The best shape of cluster for the Kondo lattice model on the trellis lattice at n = 1

Spin-½ electrons move on an infinite two-dimensional lattice with sites A and B in each cell. Each site i also has a localized spin ½, labelled i′. Each cell's bonds, with the far end's cell offset in brackets, are of three types:
  α (legs): A–A(1,0), B–B(1,0)
  β (rungs): A–B
  γ (between ladders): B–A(0,1), B–A(1,1)
Each site has five bonds.

  H = −Σ_bonds t T_ij + Σ_sites J_K S_i·S_i′,

with T_ij = Σ_σ (c†_iσ c_jσ + h.c.), n_i = n_i↑ + n_i↓ and S_i the spin at i. Here t = 1 and J_K = 1.5. There is n = 1 electron per site, and e is the ground-state energy per site.

Which of these clusters of four sites gives the highest lower bound on e? Sites are named by position, so B10 is site B of cell (1,0).
  (a) A00 B00 A11 A21
  (b) A01 B01 B10 A11
  (c) A00 B00 A10 A11
  (d) A00 B00 A01 B10
  (e) A00 B00 A01 A11
  (f) A00 B00 B10 A11

Bounds are rounded outwards (lower ones down, upper ones up). Gaps come from the printed numbers.

Averaging a ground state over the lattice's symmetries keeps its energy and gives equivalent terms equal means. All sites are equivalent. So if a cluster operator h has the same total coefficient, for each type of term, as one cell of H − μ Σ n_i, then 2e − 2μ = ⟨h⟩, which is at least the lowest level λ of h over all sectors of particle number and Sᶻ. Each bound has its own best μ, and a cluster's means refer to a mixture of the lowest states of h with the right density. A cell has two α bonds, one β bond and two γ bonds, so with the sites numbered as listed, equal weights are:
cluster | bonds | shape | weight of a bond (α, β, γ) | of a site
(a) | α 34, β 12, γ 23 | path | 2, 1, 2 | 1/2
(b) | α 14, β 12, γ 34 | path | 2, 1, 2 | 1/2
(c) | α 13, β 12, γ 24 | path | 2, 1, 2 | 1/2
(d) | α 24, β 12, γ 23 | star | 2, 1, 2 | 1/2
(e) | α 34, β 12, γ 23 24 | triangle, one dangling site | 2, 1, 1 | 1/2
(f) | α 23, β 12, γ 24 34 | triangle, one dangling site | 2, 1, 1 | 1/2

Upper bounds come from trial states. Uncorrelated sites, filled at random so as to minimize just the on-site terms, have energy −1.125. A Fermi sea among frozen local spins (hardly any net spin) gives e ≤ −1.8359. Separate strips holding 4/5 of the bonds, in matrix-product states of bond dimension 120, give e ≤ −1.8709. A gap is the distance from a lower bound to −1.8709, relative to the energy −1.125 + 1.8709 = 0.7459 gained over the uncorrelated sites.

Each bound is at its best μ. N lists the particle numbers in one optimal mixture, with uncertified probabilities.
cluster | equal weights | optimized weights | gap | N | seconds
(a) | −3.7164 | −3.6713 | 241% | 4 | 0.2
(b) | −3.7164 | −3.6713 | 241% | 4 | 0.2
(c) | −4.1857 | −4.1833 | 310% | 4 | 0.2
(d) | −3.4844 | −3.0915 | 164% | 2 (0.24), 3 (0.13), 4 (0.26), 5 (0.13), 6 (0.24) | 0.3
(e) | −3.4305 | −3.3068 | 193% | 4 | 0.2
(f) | −3.1850 | −2.8708 | 134% | 4 | 0.5

Cluster (f) is best either way. Reweighting helps (d) most, by 0.3929.

The weights of (c), at μ = 0, round to
  h = −2 T_13 − T_12 − 2 T_24 + 1.4 S_1·S_1′ + 1.4 S_2·S_2′ + 0.1 S_3·S_3′ + 0.1 S_4·S_4′.
With 0, 1, 2, … electrons the lowest levels are about 0.00, −3.12, −5.56, −7.13, −8.367, −7.13, −5.56, −3.12, 0.00. The proved minimum gives e ≥ −8.3666/2 = −4.1833.

The weights of (d), at μ = 0, round to
  h = −2 T_24 − T_12 − 2 T_23 + 3 S_2·S_2′.
The levels are about 0.00, −4.33, −6.183, −6.183, −6.183, −6.183, −6.183, −4.33, 0.00. The proved minimum gives e ≥ −6.1829/2 ≥ −3.0915.

For (f), at μ = 0.86, h is the sum over rows of the coefficient times the average of the operators.
operators | equal share | mean at equal shares (uncertified) | optimized coefficient, rounded
T_ij on γ bonds, total −2:
  T_24 | 1/2 | 0.62 | −1.37
  T_34 | 1/2 | 1.06 | −0.63
S_i·S_i′, total 3:
  S_1·S_1′ | 1/4 | −0.35 | 0.1
  S_2·S_2′ | 1/4 | −0.08 | 2.56
  S_3·S_3′ | 1/4 | −0.10 | 0.26
  S_4·S_4′ | 1/4 | −0.38 | 0.08
n_i, total −1.72:
  n_1 | 1/4 | 1.32 | 0.12
  n_2 | 1/4 | 0.92 | −0.69
  n_3 | 1/4 | 0.84 | −0.73
  n_4 | 1/4 | 0.92 | −0.42
The terms that leave no choice add −2 T_23 − T_12.
The levels are about 0.00, −4.58, −7.22, −7.456, −7.462, −7.458, −7.30, −6.42, −3.44. The proved minimum gives e ≥ [−7.4625 + 0.86 × 2]/2 ≥ −2.8713. A separate certificate, not shown, has less rounded coefficients, and its own minimum over all particle numbers gives −2.8708. Equal weights let ⟨n_1⟩ exceed ⟨n_3⟩ by 0.48, and the optimum brings both to about 1.00.

The gap 0.9999 of (f) splits among the terms of H by the difference of their uncertified means:
term | coefficient per site | mean in the bound | in the best trial state | part of the gap
T_ij on α bonds | −1 | 1.2870 | 0.6508 | 0.636
T_ij on β bonds | −0.5 | 0.9646 | 0.0000 | 0.482
T_ij on γ bonds | −1 | 0.7964 | 0.5797 | 0.217
S_i·S_i′ | 1.5 | −0.2034 | −0.4269 | −0.335

Two shapes can share H, each adding its own λ. Pairing (f) with (a), (b), (c), (d) or (e) gains nothing at this precision.

Result: −2.8708 ≤ e ≤ −1.8709, a gap of 134%. The lower bound comes from the separate certificate for cluster (f). The best mean-field energy found, −1.8359, is too high by 0.0350 to 1.0349.

With J_K tripled, the optimized bounds become (a) −4.4903, (b) −4.4903, (c) −4.8896, (d) −4.1501, (e) −4.3542 and (f) −4.0945, so the lead is unchanged.